Ground-state bootstrap of a double well coupled to three harmonic modes

On the whole of ℝ⁴, with ħ = 1, H = ½(p_x² + p_y² + p_z² + p_w²) + V and
  V = 0.5(x² − 3)² + y² + 0.5x²y² + 0.5(z − x/2)² + 2(w − z)².
Bound the ground energy E₀ on both sides.

Bounds, including derived ones, are rounded outwards (lower ones down, upper ones up). Widths, growth factors and percentages come from the printed numbers, and keep two significant digits.

Expanded, V = 0.5x⁴ + 0.5x²y² − 2.875x² − 0.5xz + y² + 2.5z² − 4zw + 2w² + 4.5. The ground state is invariant under y → −y and (x, z, w) → (−x, −z, −w). The partial derivatives of V are
  V_x = 2x³ + xy² − 5.75x − 0.5z
  V_y = x²y + 2y
  V_z = −0.5x + 5z − 4w
  V_w = −4z + 4w
Stationarity, ⟨[H, O]⟩ = 0, gives
  O = xp_x: ⟨p_x²⟩ = 2⟨x⁴⟩ + ⟨x²y²⟩ − 5.75⟨x²⟩ − 0.5⟨xz⟩
  O = yp_y: ⟨p_y²⟩ = ⟨x²y²⟩ + 2⟨y²⟩
  O = zp_z: ⟨p_z²⟩ = −0.5⟨xz⟩ + 5⟨z²⟩ − 4⟨zw⟩
  O = wp_w: ⟨p_w²⟩ = −4⟨zw⟩ + 4⟨w²⟩
  O = xp_z − zp_x: −2⟨x³z⟩ − ⟨xy²z⟩ − 0.5⟨x²⟩ + 10.75⟨xz⟩ − 4⟨xw⟩ + 0.5⟨z²⟩ = 0
  O = xp_w − wp_x: −2⟨x³w⟩ − ⟨xy²w⟩ − 4⟨xz⟩ + 9.75⟨xw⟩ + 0.5⟨zw⟩ = 0
So E₀ = ⟨ε⟩, with ε = 1.5x⁴ + 1.5x²y² − 5.75x² − xz + 2y² + 5z² − 8zw + 4w² + 4.5.

Every state has ⟨O†O⟩ ≥ 0, and the ground state also has ⟨O†[H, O]⟩ ≥ 0, as O cannot lower its energy. For O = ∂_x + W, with a polynomial W, these are ⟨P⟩ ≥ 0 and ⟨N⟩ ≥ 0, where
  P = xV_x + W² − W_x, N = ½V_xx − 2WV_x + 0.5|∇W|², and likewise in the other variables.

From below:
  O = ∂_x + 0.4x − 0.3z − 0.2w: P₁ = 2x⁴ + x²y² − 5.59x² − 0.74xz − 0.16xw + 0.09z² + 0.12zw + 0.04w² − 0.4
  O = ∂_y + 1.3y: P₂ = x²y² + 3.69y² − 1.3
  O = ∂_z − 0.3x + 1.8z − 1.1w: P₃ = 0.09x² − 1.58xz + 0.66xw + 8.24z² − 7.96zw + 1.21w² − 1.8
  O = ∂_w − 0.2x − 1.1z + 1.5w: P₄ = 0.04x² + 0.44xz − 0.6xw + 1.21z² − 7.3zw + 6.25w² − 1.5
  ε − 0.5P₁ − 0.5P₂ − 0.5P₃ − 0.5P₄ = 0.5x⁴ + 0.5x²y² − 3.02x² − 0.06xz + 0.05xw + 0.155y² + 0.23z² − 0.43zw + 0.25w² + 7
This equals 2.35 + 0.155y² + 0.5x²y² + Σ vᵀGv, where the positive pivots of G's Gaussian elimination show that it is a sum of squares:
  v = (x², 1), G = [0.5, −1.5135; −1.5135, 4.65], pivots ≈ 0.50, 0.069
  v = (w, z, x), G = [0.25, −0.215, 0.025; −0.215, 0.23, −0.03; 0.025, −0.03, 0.007], pivots ≈ 0.25, 0.045, 0.0029
Hence E₀ ≥ 2.35.

Give weight 1 to x and y and weight 2 to z, w and each momentum. Both conditions, for all O up to a total weight, and stationarity, for products of two such O, form a semidefinite program in the moments. Its least and greatest ⟨H⟩ bound E₀, and its duals are checked exactly. The width between the bounds is relative to the zero-point energy, E₀ − min V ≈ 4.51.

constraints | free moments | lower | upper | width | seconds
⟨V⟩ with position moments only | 10 | 0 | none | — | 0.06
weight 2, without ⟨O†[H, O]⟩ ≥ 0 | 9 | 2.61 | none | — | 0.08
weight 2 (12 operators) | 9 | 2.61 | 5.97 | 0.75 | 0.1
weight 3 (28 operators) | 36 | 4.33 | 5.85 | 0.34 | 0.3
weight 4 (72 operators) | 77 | 4.5119 | 4.533 | 0.0047 | 2
weight 5 (144 operators) | 226 | 4.51464 | 4.5214 | 0.0015 | 45

Trial states give E₀ ≤ 4.85 (Hartree product) and E₀ ≤ 4.51484 (26 oscillator states a variable). The bootstrap's upper bound passes the first at weight 4.

With constraints left out at weight 4, each bound's distance from the opposite end of the best interval, [4.51464, 4.51484], grows by the factor in brackets:

restriction | lower | upper
momenta appear in no product | 3.91 (×210) | 5.91 (×76)
no product of two momenta | 4.495 (×6.7) | 5.03 (×28)
no O of weight 4 acts on x | 4.33 (×63) | 5.56 (×57)
no O of weight 4 acts on z | 4.5051 (×3.3) | 4.69 (×9.6)
no O of weight 4 acts on w | 4.5055 (×3.2) | 4.68 (×9.0)

The same constraints bound other means. The further columns are uncertified.

mean of | certified at weight 4 | a loose optimum at weight 2, without ⟨O†[H, O]⟩ ≥ 0 | Hartree product state
x² | [2.497, 2.546] | 3.010 | 2.55
y² | [0.2380, 0.2398] | 0.35 | 0.23
z² | [0.979, 1.014] | 0.99 | 0.82
w² | [1.045, 1.083] | 1.05 | 0.84
x²y² | [0.5717, 0.5814] | 0 within 10⁻⁴ | 0.60
zw | [0.839, 0.875] | 0.85 | 0.59
y²w² | [0.2481, 0.2559] | not fixed | 0.20
x⁴ | [7.88, 8.08] | 9.062 | 8.08
p_x² | [1.403, 1.496] | 0.19 | 1.50

The loose optimum has ⟨x⁴⟩/⟨x²⟩² = 1.00, as if |x| took a single value, while the true ratio is in [1.215, 1.296]. A Gaussian with variances 0.16, 0.23, 0.22 and 0.25, centred at (1.6, 0, 0.78, 0.78), gives E₀ ≤ 4.890, above the best upper bound by 8.3% of the zero-point energy. The harmonic approximation min V + ½Σω, with min V ≈ 0 and ω ≈ 0.68, 2.24, 2.91, 3.51, gives 4.67, which is provably too high.